Raising a 2-RDM bound without knowing the answer: 11 electrons in 8 orbitals of the radical cation of thionyl imide with its S–O bond stretched to 2.00 Å

HNOS⁺, the radical cation of thionyl imide (SMILES N=S=O), with its S–O bond stretched from 1.41 to 2.00 Å. It lies in the xy plane. Bond lengths in Å: N–S 1.50. We keep 11 electrons in 8 localized ROHF/def2-SVP orbitals of the doublet, and freeze the other 20. Filled in the mean field: 1 = s(O), 2 = π(N–S), 3 = πz(N–S), 4 = p(O), 5 = pz(O). Half filled: 6 = π*(N–S). Empty: 7 = πz*(N–S), 8 = σ*(S–O).

H = Σ h_pq E_pq + ½ Σ (pq|rs)(E_pq E_rs − δ_qr E_ps), where E_pq = a_p†a_q + b_p†b_q, and a and b annihilate up and down electrons. Our bounds are for this finite model, defined by these rounded integrals, with h_pq = h_qp, (pq|rs) = (qp|rs) = (rs|pq) and all others zero. Repulsion integrals under 12 were replaced by their mean field. All energies are in millihartree.
h11 = −6058, h22 = −4118, h33 = −3738, h44 = −5429, h55 = −5382, h66 = −3716, h77 = −3612, h88 = −5208, h12 = −286, h16 = −94, h18 = 238, h24 = −5, h26 = 168, h28 = 511, h35 = −2, h37 = 22, h46 = 2, h57 = −343, h68 = −452
(11|11) = 787, (11|22) = 291, (11|33) = 198, (11|44) = 754, (11|55) = 739, (11|66) = 237, (11|77) = 242, (11|88) = 699, (22|22) = 429, (22|33) = 390, (22|44) = 287, (22|55) = 289, (22|66) = 394, (22|77) = 387, (22|88) = 332, (33|33) = 499, (33|44) = 198, (33|55) = 203, (33|66) = 440, (33|77) = 442, (33|88) = 234, (44|44) = 779, (44|55) = 689, (44|66) = 233, (44|77) = 240, (44|88) = 656, (55|55) = 750, (55|66) = 235, (55|77) = 248, (55|88) = 645, (66|66) = 500, (66|77) = 403, (66|88) = 266, (77|77) = 438, (77|88) = 276, (88|88) = 687
(12|12) = 16, (14|14) = 152, (15|15) = 148, (16|16) = 16, (18|18) = 130, (23|23) = 15, (26|26) = 111, (27|27) = 14, (28|28) = 58, (36|36) = 17, (37|37) = 135, (45|45) = 37, (48|48) = 34, (57|57) = 28, (58|58) = 33, (67|67) = 18, (68|68) = 41
(11|12) = 28, (11|16) = 44, (11|26) = −73, (11|28) = −124, (11|37) = −32, (11|57) = 102, (11|68) = 118, (22|16) = −18, (22|18) = −43, (22|28) = 39, (22|57) = −17, (22|68) = −31, (33|16) = −25, (33|18) = −22, (33|26) = 76, (33|28) = 36, (33|35) = −12, (33|37) = 80, (33|57) = −38, (33|68) = −50, (44|12) = 31, (44|16) = 38, (44|18) = −20, (44|26) = −69, (44|28) = −112, (44|37) = −32, (44|57) = 92, (44|68) = 105, (55|12) = 30, (55|16) = 36, (55|18) = −21, (55|26) = −69, (55|28) = −108, (55|37) = −33, (55|57) = 102, (55|68) = 102, (66|16) = −26, (66|18) = −18, (66|26) = 103, (66|28) = 14, (66|35) = −13, (66|37) = 93, (66|57) = −25, (66|68) = −48, (77|16) = −18, (77|18) = −27, (77|26) = 27, (77|28) = 36, (77|37) = 22, (77|57) = −32, (77|68) = −39, (88|12) = 30, (88|16) = 28, (88|18) = −28, (88|26) = −77, (88|28) = −101, (88|37) = −39, (88|57) = 76, (88|68) = 99
(12|18) = −40, (12|26) = −15, (15|17) = 30, (16|18) = 36, (16|26) = −12, (16|57) = 12, (16|68) = 15, (18|26) = 12, (23|67) = 13, (26|35) = −15, (26|37) = 95, (26|57) = −14, (26|68) = −24, (28|37) = −21, (28|57) = −30, (28|68) = −41, (35|37) = −21, (37|68) = −13, (57|68) = 28

We want a good lower bound on the energy E of the lowest doublet, and will compare with a trial state only at the end. The variational 2-RDM (two-electron reduced density matrix) lower bound, or bootstrap, is a semidefinite program. Its unknowns are the one- and two-body moments (expectation values), and it minimizes ⟨H⟩ under conditions that the true state meets. The moments that it finds, the minimizer, need not be those of any state. They can be taken real, and averaged over spin rotations and the changes of orbitals' signs that leave H unchanged. For an open shell, averaging over rotations makes the program smaller but the bound weaker. We start with the sum rules ⟨N⟩ = 11, ⟨E_pq N⟩ = 11⟨E_pq⟩ and ⟨S²⟩ = ¾, and with ⟨O†O⟩ ≥ 0 for every O that removes two electrons (the P condition), adds two (Q) or moves one (G). At each step we try further conditions, going on to larger ones, up to a limit, if none gains much. We shortlist them by their results, and from that list keep the cheapest that gains at least two thirds as much as the best.

For orbital 1, say, α1 = a1†a1, β1 = b1†b1, α1′ = 1 − α1, n1 = E11, m1 = 2 − n1, q1 = n1 − 1, S1 is its spin, and z1, s1 and d1 project on zero, single and double occupation. Numbers are computed in floating point unless they are called proved. Proved bounds are rounded outwards. Unproved energies and gains can be off by 1 in their last digit, as we round them so that they add up. Working uses the printed numbers, an expectation value given without working uses the unrounded moments, and a 0 may be a small number rounded.

Step 1. P, Q and G give −31772.760. We show a few of the moments, rounded, in units of 10⁻⁴.
moment | meaning | minimizer
n8 | electrons in σ*(S–O) | 6580
m4 | holes in p(O) | 6394
m5 | holes in pz(O) | 4035
m4n8 | holes in p(O) times electrons in σ*(S–O) | 4248
m5n8 | holes in pz(O) times electrons in σ*(S–O) | 3299
m5n7 | holes in pz(O) times electrons in πz*(N–S) | 2893
S6·S8 | spin correlation of π*(N–S) and σ*(S–O) | −3619
S5·S7 | spin correlation of pz(O) and πz*(N–S) | −1441
S4·S6 | spin correlation of p(O) and π*(N–S) | −860
E86 | an electron from π*(N–S) to σ*(S–O) | 6510
E75E86 | electrons from pz(O) to πz*(N–S) and from π*(N–S) to σ*(S–O) | −5133
E73² | a pair from πz(N–S) to πz*(N–S) | −2925

Erdahl's T2 condition is ⟨O†O + OO†⟩ ≥ 0 for any sum O of products of a creator followed by two annihilators. The three-body terms cancel. The negative eigenvalues of the whole T2 matrix, over spin orbitals, add up to −26383 in those units, with most weight on products of the orbitals 8†68 (4%), 7†68 (4%), 5†37 (4%) and 6†68 (2%).

To find the numbered tests, we scan thousands of simple inequalities at the minimizer, and pick a few that it breaks, favouring short ones with a large estimated gain.

(1) An odd number of electrons in π(N–S), p(O), π*(N–S) and σ*(S–O) leaves a net spin. With Y = m2 + m4 − q6 − n8 and T = S2 + S4 + S6 + S8, Y + 2Tz is odd, so its square is at least 1, and averaging over rotations gives 3Y² + 4T² ≥ 3.
⟨Y²⟩ = ⟨1 + m2 + m4 + n8 + 2 z2 + 2 z4 − s6 + 2 d8 + 2 m2m4 − 2 m2q6 − 2 m2n8 − 2 m4q6 − 2 m4n8 + 2 q6n8⟩ = 10000 + 1306 + 6394 + 6580 + 2(117) + 2(51) − 5633 + 2(469) + 2(541) − 2(763) − 2(1573) − 2(2828) − 2(4248) + 2(−108) = 1963
⟨T²⟩ = ⟨¾ s2 + ¾ s4 + ¾ s6 + ¾ s8 + 2 S2·S4 + 2 S2·S6 + 2 S2·S8 + 2 S4·S6 + 2 S4·S8 + 2 S6·S8⟩ = ¾(1073) + ¾(6292) + ¾(5633) + ¾(5643) + 2(−46) + 2(−145) + 2(−628) + 2(−860) + 2(688) + 2(−3619) ≈ 4761
⟨3Y² + 4T² − 3⟩ = 3(1963) + 4(4761) − 30000 = −5067, which is impossible.

(2) X = n7 − m3, the electrons in πz(N–S) and πz*(N–S) less 2, takes integer values, so X² ≥ X.
⟨X⟩ = ⟨n7 − m3⟩ = 3213 − 1652 = 1561
⟨X²⟩ = ⟨m3 + n7 + 2 z3 + 2 d7 − 2 m3n7⟩ = 1652 + 3213 + 2(333) + 2(418) − 2(2541) = 1285
⟨½X(X − 1)⟩ = ½(1285) − ½(1561) = −138, which is impossible.

Braces limit O to some orbitals. Three sets in braces give the orbitals for each of O's three factors. Doublet or quartet limits O to that spin. We can ask that a few orbitals have a positive reduced density matrix, with only the electron numbers and spins that the other orbitals can complete. Its higher moments are new unknowns, shared with any other condition on those orbitals.
A condition's cost is its number of Lagrange multipliers: one for an equation or inequality, and r(r + 1)/2 for each spin block with r rows, which makes 6304 for P, Q and G. Its least eigenvalue is that of its matrix at the current minimizer, in the moments' units, with a row for each distinct product of operators. Its gain is the rise in the bound when we add it and solve again. A density matrix has a row for each allowed state. Higher moments are chosen to make the least eigenvalue as large as possible, even where kept conditions share them.
To search for good orbitals for a type of condition, we estimate the gains of many choices, solve with up to three of the most promising, and list the best. Other candidates may just take the orbitals of a numbered test. In all we solve with 10 conditions, and list 8.
condition | cost | least eigenvalue | gain
(2) alone | 1 | – | 0.176
(1) alone | 1 | – | 0.500
(2) for every choice of orbitals | 28 | – | 0.176
T2 on {3,5,7}†{2,6}{2,6,8} | 345 | −264 | 1.916
density matrices of {1,2,6}, {1,2,8}, {2,6,8} and {3,5,7} | 416 | −18 | 3.303
T2 on {2,6,8} | 423 | −105 | 0.428
quartet T2 on {3,5,7,8}†{2,6,7,8}{3,6,7,8} | 820 | −179 | 1.300
density matrix of {2,4,6,8} | 847 | −6.1 | 4.014
We keep the density matrices of {1,2,6}, {1,2,8}, {2,6,8} and {3,5,7}, and the bound rises to −31769.457.

Step 2. From here on we mostly pick moments that have changed a lot, or that a test below depends on.
moment | meaning | last minimizer | minimizer
n7 | electrons in πz*(N–S) | 3213 | 2711
m4q6 | holes in p(O) times excess electrons in π*(N–S) | 2828 | 3347
S4·S7 | spin correlation of p(O) and πz*(N–S) | 104 | −30
S5·S7 | spin correlation of pz(O) and πz*(N–S) | −1441 | −799
E73² | a pair from πz(N–S) to πz*(N–S) | −2925 | −3117

T1 is like T2, but for products of three annihilators. The negative eigenvalues of T1 add up to −4342, led by 378 (11%), 278 (10%), 468 (8%) and 367 (6%). Those of T2 add up to −23761, led by 8†68 (3%), 8†37 (2%), 6†37 (2%) and 6†68 (2%).

(3) This tests the amplitude for moving an electron from π(N–S) to π*(N–S) with the T1 operators u = a4a6a8 and v = a2a4a8, writing (u,v) for ⟨u†v + vu†⟩.
(u,u) = ⟨α4α6α8 + α4′α6′α8′⟩ = ⟨¼ m4 + ¼ n8 − ¼ m4q6 − ¼ m4n8 + ¼ q6n8 + ⅓ S4·S6 + ⅓ S4·S8 + ⅓ S6·S8⟩ = ¼(6873) + ¼(6448) − ¼(3347) − ¼(4373) + ¼(176) + ⅓(−926) + ⅓(764) + ⅓(−3390) ≈ 260
(v,v) = ⟨α2α4α8 + α2′α4′α8′⟩ = ⟨½ n8 + ¼ m2m4 − ¼ m2n8 − ¼ m4n8 + ⅓ S2·S4 + ⅓ S2·S8 + ⅓ S4·S8⟩ = ½(6448) + ¼(775) − ¼(1558) − ¼(4373) + ⅓(−50) + ⅓(−647) + ⅓(764) ≈ 1957
(u,v) = ⟨a6†a2α4′ − a6†a2α8⟩ = ⟨⅙ E62m4 − ⅙ E62n8 + ⅙ E64E42 + ⅙ E82E68⟩ = ⅙(1110) − ⅙(2092) + ⅙(−213) + ⅙(−3731) = −821
For O = 5u + 2v, (O,O) = 25(260) + 4(1957) + 20(−821) = −2092, which is impossible.

(4) An odd number of electrons in πz(N–S), p(O), pz(O) and πz*(N–S) leaves a net spin. With Y = m3 + m4 + m5 − n7 − 1 and T = S3 − S4 + S5 + S7, Y + 2Tz is odd, so 3Y² + 4T² ≥ 3.
⟨Y²⟩ = ⟨1 − m3 − m4 − m5 + 3 n7 + 2 z3 + 2 z4 + 2 z5 + 2 d7 + 2 m3m4 + 2 m3m5 − 2 m3n7 + 2 m4m5 − 2 m4n7 − 2 m5n7⟩ = 10000 − 1587 − 6873 − 3466 + 3(2711) + 2(349) + 2(50) + 2(125) + 2(504) + 2(513) + 2(730) − 2(2307) + 2(551) − 2(1120) − 2(2097) = 803
⟨T²⟩ = ⟨¾ s3 + ¾ s4 + ¾ s5 + ¾ s7 − 2 S3·S4 + 2 S3·S5 + 2 S3·S7 − 2 S4·S5 − 2 S4·S7 + 2 S5·S7⟩ = ¾(888) + ¾(6772) + ¾(3215) + ¾(1704) − 2(54) + 2(21) + 2(−533) − 2(135) − 2(−30) + 2(−799) ≈ 6494
⟨3Y² + 4T² − 3⟩ = 3(803) + 4(6494) − 30000 = −1615, which is impossible.

We solve with 12 conditions, and list 9.
condition | cost | least eigenvalue | gain
(4) alone | 1 | – | 0.076
(3) with any coefficients | 3 | −72 | 0.063
T1 on {4}{8}{2,6} | 13 | −72 | 0.063
T2 on {1,2} | 39 | 3.1 | 0.000
density matrices of {1,2,3}, {3,6,7} and {5,6,8} | 312 | −6.5 | 0.450
density matrix of {2,4,6,8} | 847 | −5.6 | 2.866
T2 on {3,5,7,8}†{2,6}{5,6,8} | 1200 | −258 | 1.068
quartet T2 on {2,3,5,7,8}†{2,6,7,8}{3,6,7,8} | 1275 | −123 | 0.727
T1 on {2,3,7}{3,6,7}{2,5,6,7,8} | 1312 | −211 | 1.384
We keep the density matrix of {2,4,6,8}, and the bound rises to −31766.591.

Step 3.
moment | meaning | last minimizer | minimizer
m4 | holes in p(O) | 6873 | 5117
m5 | holes in pz(O) | 3466 | 5143
n7 | electrons in πz*(N–S) | 2711 | 2612
m3n7 | holes in πz(N–S) times electrons in πz*(N–S) | 2307 | 2347
E53 | an electron from πz(N–S) to pz(O) | 375 | 608

The negative eigenvalues of T1 add up to −3511, led by 378 (16%), 278 (9%), 367 (9%) and 377 (5%). Those of T2 add up to −19732, led by 8†37 (3%), 5†37 (3%), 6†37 (3%) and 7†78 (3%).

(5) This tests the amplitude for moving an electron from π*(N–S) to σ*(S–O) with the T1 operators u = a3b6a7, v = a3a6b7, w = a3a7b8 and x = b3a6a7.
(u,u) = ⟨α3β6α7 + α3′β6′α7′⟩ = ⟨¼ m3 + ¼ n7 − ¼ m3q6 − ¼ m3n7 + ¼ q6n7 − ⅓ S3·S6 + ⅓ S3·S7 − ⅓ S6·S7⟩ = 112
(v,v) = ⟨α3α6β7 + α3′α6′β7′⟩ = ⟨¼ m3 + ¼ n7 − ¼ m3q6 − ¼ m3n7 + ¼ q6n7 + ⅓ S3·S6 − ⅓ S3·S7 − ⅓ S6·S7⟩ = 541
(w,w) = ⟨α3α7β8 + α3′α7′β8′⟩ = ⟨½ m3 − ¼ m3n7 − ¼ m3n8 + ¼ n7n8 + ⅓ S3·S7 − ⅓ S3·S8 − ⅓ S7·S8⟩ = 449
(x,x) = ⟨β3α6α7 + β3′α6′α7′⟩ = ⟨¼ m3 + ¼ n7 − ¼ m3q6 − ¼ m3n7 + ¼ q6n7 − ⅓ S3·S6 − ⅓ S3·S7 + ⅓ S6·S7⟩ = 629
(u,v) = ⟨−a6†b7†b6a7⟩ = ⟨⅔ S6·S7⟩ = 153
(u,w) = ⟨b8†b6α3′ − b8†b6α7⟩ = ⟨⅓ E86m3 − ⅓ E86n7 − ⅙ E83E36 − ⅙ E76E87⟩ = −169
(u,x) = ⟨−a3†b6†b3a6⟩ = ⟨⅔ S3·S6⟩ = 65
(v,w) = ⟨a7†b8†b7a6⟩ = ⟨⅙ E86n7 + ⅓ E76E87⟩ = 40
(v,x) = ⟨−a3†b7†b3a7⟩ = ⟨⅔ S3·S7⟩ = −364
(w,x) = ⟨a3†b8†b3a6⟩ = ⟨−⅙ E86m3 + ⅓ E83E36⟩ = −16
For O = 6u − 3v + 2w − 2x, (O,O) = 36(112) + 9(541) + 4(449) + 4(629) − 36(153) + 24(−169) − 24(65) − 12(40) + 12(−364) − 8(−16) = −2631, which is impossible.

Three-positivity is ⟨O†O⟩ ≥ 0 for every O with terms of degree one and three, with the three-body moments as new unknowns. A triangle inequality says that the probabilities of an occupation pattern on three spin orbitals and of its opposite have a nonnegative sum.
We solve with 10 conditions, and list 7.
condition | cost | least eigenvalue | gain
(5) alone | 1 | – | 0.040
density matrices of {1,2,3}, {1,2,5} and {3,6,7} | 312 | −8.8 | 0.284
T2 on {3,6,7} | 423 | −55 | 0.057
three-positivity on {3,6,7} | 1094 | −37 | 0.144
all triangle inequalities | 1120 | 0 | 0.000
quartet T2 on {3,5,6,7,8}†{2,6,7,8}{3,6,7,8} | 1275 | −156 | 0.845
T1 on {3,6,7}{2,3,5,7}{2,6,7,8} | 1675 | −247 | 1.974
We keep T1 on {3,6,7}{2,3,5,7}{2,6,7,8}, and the bound rises to −31764.617.

Step 4.
moment | meaning | last minimizer | minimizer
d8 | σ*(S–O) doubly occupied | 493 | 476
q6 | excess electrons in π*(N–S) | 4275 | 4438
S3·S6 | spin correlation of πz(N–S) and π*(N–S) | 98 | 5
S7·S8 | spin correlation of πz*(N–S) and σ*(S–O) | −308 | −165
E73 | an electron from πz(N–S) to πz*(N–S) | −2365 | −2386

The negative eigenvalues of T1 add up to −1594, led by 688 (10%), 288 (7%), 378 (6%) and 668 (6%). Those of T2 add up to −14523, led by 8†37 (3%), 5†37 (3%), 6†37 (2%) and 7†78 (2%).

(6) This tests the amplitude for moving two electrons from pz(O) to π*(N–S) and σ*(S–O) with the T1 operators u = a6a8b8, v = a2a8b8, w = a5b5a8 and x = a2b2a8.
(u,u) = ⟨α6α8β8 + α6′α8′β8′⟩ = ⟨½ − ½ q6 − ½ n8 + d8 + ½ q6n8⟩ = 216
(v,v) = ⟨α2α8β8 + α2′α8′β8′⟩ = ⟨½ m2 + d8 − ½ m2n8⟩ = 375
(w,w) = ⟨α5β5α8 + α5′β5′α8′⟩ = ⟨½ n8 + z5 − ½ m5n8⟩ = 1497
(x,x) = ⟨α2β2α8 + α2′β2′α8′⟩ = ⟨½ n8 + z2 − ½ m2n8⟩ = 2539
(u,v) = ⟨−a6†a2 + a6†a2α8 + a6†a2β8⟩ = ⟨−½ E62 + ½ E62n8⟩ = 146
(u,w) = ⟨−a6†b8†b5a5⟩ = ⟨−½ E65E85⟩ = −418
(u,x) = ⟨−a6†b8†b2a2⟩ = ⟨−½ E62E82⟩ = −250
(v,w) = ⟨−a2†b8†b5a5⟩ = ⟨−½ E25E85⟩ = 175
(v,x) = ⟨b8†b2α2′ − b8†b2α8⟩ = ⟨−½ E82n8 + ½ E82m2⟩ = 157
(w,x) = ⟨a5†b5†b2a2⟩ = ⟨½ E52²⟩ = 79
For O = 7u − 4v + 2w + x, (O,O) = 49(216) + 16(375) + 4(1497) + 2539 − 56(146) + 28(−418) + 14(−250) − 16(175) − 8(157) + 4(79) = −2009, which is impossible.

We solve with 16 conditions, and list 10.
condition | cost | least eigenvalue | gain
T1 on {8}{2,5,6}{2,5,8} | 72 | −32 | 0.024
T1 on {2,5,6,8} | 220 | −64 | 0.163
density matrices of {1,2,3}, {1,2,4} and {1,2,5} | 312 | −0.24 | 0.013
T2 on {1,2,3} | 423 | 2.8 | 0.000
density matrix of {2,5,6,8} | 847 | −3.8 | 1.306
quartet T2 on {3,5,6,7,8}†{2,6,7,8}{3,6,7,8} | 1275 | −97 | 0.337
T2 on {3,5,7,8}†{2,6,8}{2,5,6,8} | 2130 | −156 | 0.565
T2 on {1,2,6,8} | 2380 | −6.4 | 0.148
T1 on {2,3,5,6,7,8} | 2695 | −166 | 1.322
T2 on {2,5,6,8}†{2,3,5,7}{2,3,5,6,7} | 5476 | −143 | 0.641
We keep the density matrix of {2,5,6,8}, and the bound rises to −31763.311.

Step 5.
moment | meaning | last minimizer | minimizer
m4 | holes in p(O) | 5354 | 6046
m5 | holes in pz(O) | 4965 | 4289
S2·S5 | spin correlation of π(N–S) and pz(O) | −128 | −46
E75 | an electron from pz(O) to πz*(N–S) | −1861 | −1876
E81² | a pair from s(O) to σ*(S–O) | −199 | −249

The negative eigenvalues of T1 add up to −1643, led by 378 (10%), 367 (6%), 377 (6%) and 688 (6%). Those of T2 add up to −14140, led by 8†37 (3%), 6†37 (3%), 5†37 (3%) and 7†78 (2%).

We solve with 6 conditions, and list 4.
condition | cost | least eigenvalue | gain
density matrices of {1,2,3}, {1,2,4}, {1,2,5} and {1,5,8} | 416 | −0.40 | 0.026
T2 on {1,5,8} | 423 | −1.3 | 0.002
T1 on {2,3,5,6,7,8} | 2695 | −89 | 0.576
three-positivity on {2,3,6,7} | 5732 | −41 | 1.723
We keep three-positivity on {2,3,6,7}, and the bound rises to −31761.588.

Step 6.
moment | meaning | last minimizer | minimizer
S3·S6 | spin correlation of πz(N–S) and π*(N–S) | 22 | −6
S4·S7 | spin correlation of p(O) and πz*(N–S) | 72 | 111
S6·S8 | spin correlation of π*(N–S) and σ*(S–O) | −3128 | −3223
E86 | an electron from π*(N–S) to σ*(S–O) | 6178 | 6273
E73E26 | electrons from πz(N–S) to πz*(N–S) and from π*(N–S) to π(N–S) | 288 | 160

The negative eigenvalues of T1 add up to −1554, led by 378 (9%), 347 (5%), 688 (5%) and 377 (5%). Those of T2 add up to −11913, led by 5†37 (4%), 8†37 (3%), 6†37 (3%) and 7†57 (2%).

We solve with 8 conditions, and list 7.
condition | cost | least eigenvalue | gain
density matrices of {1,2,3}, {1,2,4}, {1,2,5} and {1,5,8} | 416 | −0.36 | 0.019
three-positivity on {1,5,8} | 1094 | −1.3 | 0.007
T1 on {2,3,5,6,7,8} | 2695 | −53 | 0.332
T2 on {3,5,6,7,8}†{2,3,6,7,8}{2,3,6,7,8} | 9150 | −164 | 0.283
quartet T2 on {2,3,5,6,7,8}†{1,3,4,5,6,7,8}{2,3,4,5,6,7,8} | 14196 | −123 | 0.697
all of T1 | 15792 | −140 | 0.803
three-positivity on {2,4,5,6,8} | 21330 | −83 | 2.540
We keep three-positivity on {2,4,5,6,8}, and the bound rises to −31759.048.

We stop here, at our limit of six steps.

How much is still missing? The bound has risen by 13.712, while the sum of T2's negative eigenvalues, in units of 10⁻³, has gone from −2638 to −954. But that sum can't see what T2 itself misses, so a small one doesn't mean a small gap. To know, we need an upper bound.
A configuration lists the number of electrons in each orbital. The upper bound comes from a trial state, here the lowest doublet eigenvector, at −31745.334. Its main configurations, with their weights rounded down, are 22212101 40.7%, 22212200 37.6%, 21212201 5.4%, 22112210 4.3%, 21112211 3.2%, 22211012 1.8%. So the gap was 27.426 and is now 13.714, with 50% of it closed.

T2′ extends T2 by letting each of its two squares add its own single annihilators, on any of the same orbitals, to O.
These six additions cost 30847. Leaving out each addition in turn would lose 1.858, 0.123, 1.056, 0.431, 1.871 and 2.540. For comparison, P, Q and G would leave 21.417 with all of T1 at a cost of 15792, or 5.083 with all of T2′ at a cost of 164856.

For the member of the multiplet with Sz = S, which S₊ annihilates, instead of the average over rotations, P, Q and G alone would cost 18200 and leave an energy gap of 20.156.

For the conditions that we kept, the Lagrange multipliers write H as a constant plus terms with nonnegative expectation values (a sum-of-squares certificate, too long to print). Rounding them and the trial state, checking in exact arithmetic and rounding the result outwards proves −31759.049 ≤ E ≤ −31745.333.
Evaluating the certificate in the trial state shows where the remaining gap is, rounded so as to add up: 0.036 in P, 1.538 in Q, 6.331 in G, 0.581 in the density matrices of {1,2,6}, {1,2,8}, {2,6,8} and {3,5,7}, 0.465 in the density matrix of {2,4,6,8}, 1.314 in T1 on {3,6,7}{2,3,5,7}{2,6,7,8}, 0.382 in the density matrix of {2,5,6,8}, 1.025 in three-positivity on {2,3,6,7} and 2.042 in three-positivity on {2,4,5,6,8}.